The dipole polarizability of a harmonic well with a Lorentzian bump, in two dimensions

One particle moves in the 2D continuum with H = −½∇² + V and V = r²/2 + 6/(r² + 2). The positive function ψ = (1 + r²/2) exp(−r²/2) solves Hψ = Eψ with E = 3, and so is the ground state. For W = r cos φ, bound α = 2⟨Wψ|(H − E)⁻¹|Wψ⟩/⟨ψ|ψ⟩ from both sides, using only averages in ψ. Bounds are rounded outwards. Widths are taken from the printed bounds; other table entries, intermediate steps and diagnostics use unrounded values.

As an exception, percentages come from the printed numbers.

The density ψ² has ⟨r²⟩ = 9/5 and ⟨r⁴⟩ = 28/5. With u = rψ′/ψ, ⟨u²⟩ = 12/5, ⟨u²r²⟩ = 12 and ⟨u²r⁴⟩ = 72, and by parts ⟨2urᵏ⟩ = −(k + 2)⟨rᵏ⟩. The angular factor Y = cos φ has mean square 1/2, and −r²∇²Y = Y.

For a trial response Fψ, the energy above E is ½⟨|∇F|²⟩, so Hylleraas's principle reads α ≥ ⟨4FW − |∇F|²⟩. With F = f(r)Y this is (1/2)⟨4fr − f′² − f²/r²⟩. The best multiple of r gives Kirkwood's α ≥ (1/2)×(18/5)²/2 = 81/25 = 3.24. Adding r³ gives the matrix [2, 36/5; 36/5, 56] and source v = (18/5, 56/5), so f = 189r/94 − 11r³/188 and α ≥ (1/2)×(1547/235) = 1547/470 ≈ 3.2914.

From above, take any flow J that carries the induced charge, −∇·(ψ²J) = 2ψ²W. Then ⟨4FW − |∇F|²⟩ = ⟨|J|² − |J − ∇F|²⟩, so α ≤ ⟨|J|²⟩ (Thomson's principle), with no need for a gap. For J = aY r̂ + br∇Y, any a(r) fixes b = 2r² + ra′ + (1 + 2u)a, and α ≤ (1/2)⟨a² + b²⟩. A purely angular flow gives α ≤ 2⟨r⁴⟩ = 56/5 = 11.2. For a = c, the bound is (1/2)[112/5 − 2×(54/5)c + Bc²], with B = 4×(12/5) − 2 = 38/5. At c = 27/19 it is α ≤ 67/19 ≈ 3.527. Two terms have B = [38/5, 132/5; 132/5, 712/5] and the source 3v, so a = 1017/602 − 93r²/1204 and α ≤ 10159/3010 ≈ 3.3751.

With n terms on each side (powers 1, 3, 5, 7, … in f, and one lower in a):
n | ms | α ≥ | α ≤ | width/α
1 | 1 | 3.24 | 3.53 | 8.8%
2 | 3 | 3.291 | 3.376 | 2.6%
3 | 8 | 3.299 | 3.330 | 0.94%
4 | 15 | 3.301 | 3.314 | 0.39%
6 | 35 | 3.3024 | 3.3045 | 0.064%
8 | 69 | 3.30250 | 3.30296 | 0.014%
12 | 200 | 3.302521 | 3.302551 | 0.00091%

Before rounding, the width is exactly ⟨|J − ∇F|²⟩. The flow accounts for 78% of it at n = 1 and 86% at n = 2. Kirkwood's value, 81/25, is 1.9% too low. Read backwards with the last row, Unsöld's α ≤ 2⟨W²⟩/Δ limits the gap Δ from E to this channel's spectrum to at most 0.5451.